Closed-form bounds for a C₂₁H₁₅ radical with four hexagons in the Hubbard model

The molecule is C₂₁H₁₅, with the SMILES [CH2]c1cccc2cc3c(C=C)c4ccccc4cc3cc12. Its 21 carbons, numbered in that order, have one π orbital each, and the 24 bonds are 1–2–…–11, 12–13–…–21, 2–21, 6–21, 8–19, 9–12 and 12–17. The Hamiltonian is H = −t Σ hᵢⱼ + U Σ nᵢ↑nᵢ↓, where hᵢⱼ = Σσ (c†ᵢσ cⱼσ + h.c.) hops along a bond. Here t = 1 and U = 6, so energies are in units of t.

We bracket E₀, the lowest energy of this finite lattice model with 21 π electrons, from the bond graph and its spectrum. Working figures are rounded, while bounds come from interval arithmetic.

Bounds are rounded outwards (lower ones down, upper ones up), and working figures to the nearest. Gaps and percentages come from the printed bounds.

The graph is bipartite, with the 11 atoms 1, 3, 5, 7, 9, 11, 13, 15, 17, 19 and 21 on one sublattice and 10 on the other, so by Lieb's theorem the ground state has spin 1/2. Its adjacency matrix A has one zero eigenvalue, and the others are ±x, where y = x² solves y¹⁰ − 24y⁹ + 241y⁸ − … + 79 = 0. So x = 2.51851, 2.25187, 1.84265, 1.62680, 1.44571, 1.27134, 1 (twice), 0.85242 and 0.33370. Dropping the repulsion gives E₀ ≥ −2Σx ≥ −28.286.

Langer and Mattis's bound splits H − 31.5 by spin, into two copies of Tσ + 1.5Σsᵢ(nᵢσ − ½), where Tσ is one spin's hopping and sᵢ = 2nᵢ,−σ − 1 = ±1 is conserved. With s the diagonal matrix of those signs, each is at least −½tr√(A² + 2.25 − 1.5(As + sA)). Changing sign on one sublattice reverses only the last term, so by concavity it can be dropped:
E₀ ≥ 31.5 − tr√(A² + 2.25) ≈ 31.5 − 2(2.93136 + 2.70572 + 2.37600 + 2.21280 + 2.08329 + 1.96629 + 2×1.80278 + 1.72529 + 1.53667) − 1.5 = −12.28596, and the certified bound is E₀ ≥ −12.286.

Counting closed walks avoids the eigenvalues. From tr A² = 48, Jensen's inequality gives E₀ ≥ 31.5 − 21√(16/7 + 2.25) ≥ −13.225. The graph has 24 bonds, 35 two-bond paths, 51 three-bond paths, eight three-armed stars and four 6-cycles, so tr A⁴ = 2×24 + 4×35 = 188 and tr A⁶ = 2×24 + 12×35 + 6×51 + 12×8 + 12×4 = 918. The Gauss rule with these moments of y = x² has nodes at the roots of 822y² − 5127y + 4360, 1.016 and 5.221, with weights 14.659 and 6.341. It can only overestimate √(y + 2.25), whose fourth derivative is negative, so E₀ ≥ −12.324, which recovers 96% of the 0.939 that Jensen lost.

For upper bounds, let the two spins fill the negative levels of −A with opposite staggered potentials ±Δ. At Δ = 2.6, with ω = √(x² + Δ²), each eigenvalue ±x contributes −x²/ω to the hopping energy and Δ/ω to the total staggered moment.

x | eigenvalues | ω | x²/ω | Δ/ω
2.51851 | 2 | 3.6198 | 1.7523 | 0.7183
2.25187 | 2 | 3.4396 | 1.4743 | 0.7559
1.84265 | 2 | 3.1867 | 1.0655 | 0.8159
1.62680 | 2 | 3.0670 | 0.8629 | 0.8477
1.44571 | 2 | 2.9749 | 0.7026 | 0.8740
1.27134 | 2 | 2.8942 | 0.5585 | 0.8983
1.00000 | 4 | 2.7857 | 0.3590 | 0.9333
0.85242 | 2 | 2.7362 | 0.2656 | 0.9502
0.33370 | 2 | 2.6213 | 0.0425 | 0.9919
0.00000 | 1 | 2.6000 | 0.0000 | 1.0000

The hopping energy is −14.8844, and the moment per atom is m = 0.87798. Each atom's double occupancy is (1 − mᵢ²)/4, and uneven moments only lower the total, so this spin-density wave's repulsion is at most 31.5(1 − m²) ≈ 7.2183, and E₀ ≤ −7.666. A self-consistent unrestricted determinant reaches −7.695, with |n↑ − n↓| = 0.95 (1), 0.94 (11), 0.89 (3, 4, 5, 7, 10, 13, 14, 15, 16, 18, 20), 0.85 (9) and 0.84 (2, 6, 8, 12, 17, 19, 21) on the atoms in brackets.

A product of singlets puts the six-electron ground state on the hexagons {2, 3, 4, 5, 6, 21} and {8, 9, 12, 17, 18, 19} (at most −2.6485 each) and the two-electron one on 10–11, 13–14 and 15–16 (3 − √13 = −0.6056 each), and leaves one electron on each of atoms 1, 7 and 20. The other nine bonds average to zero, so E₀ ≤ −7.113.

With the unrestricted determinant, −12.286 ≤ E₀ ≤ −7.695, a gap of 60% of that state's binding energy from separate atoms. The ground state is also a trial state at any other U′, with energy E₀ + (U′ − 6)D, where D = Σ⟨nᵢ↑nᵢ↓⟩. Langer and Mattis's bound is −20.414 at U′ = 2 and −4.629 at U′ = 20, so (−4.629 + 7.695)/14 ≤ D ≤ (−7.695 + 20.414)/4. The mean double occupancy D/21 therefore lies between 0.010 and 0.152.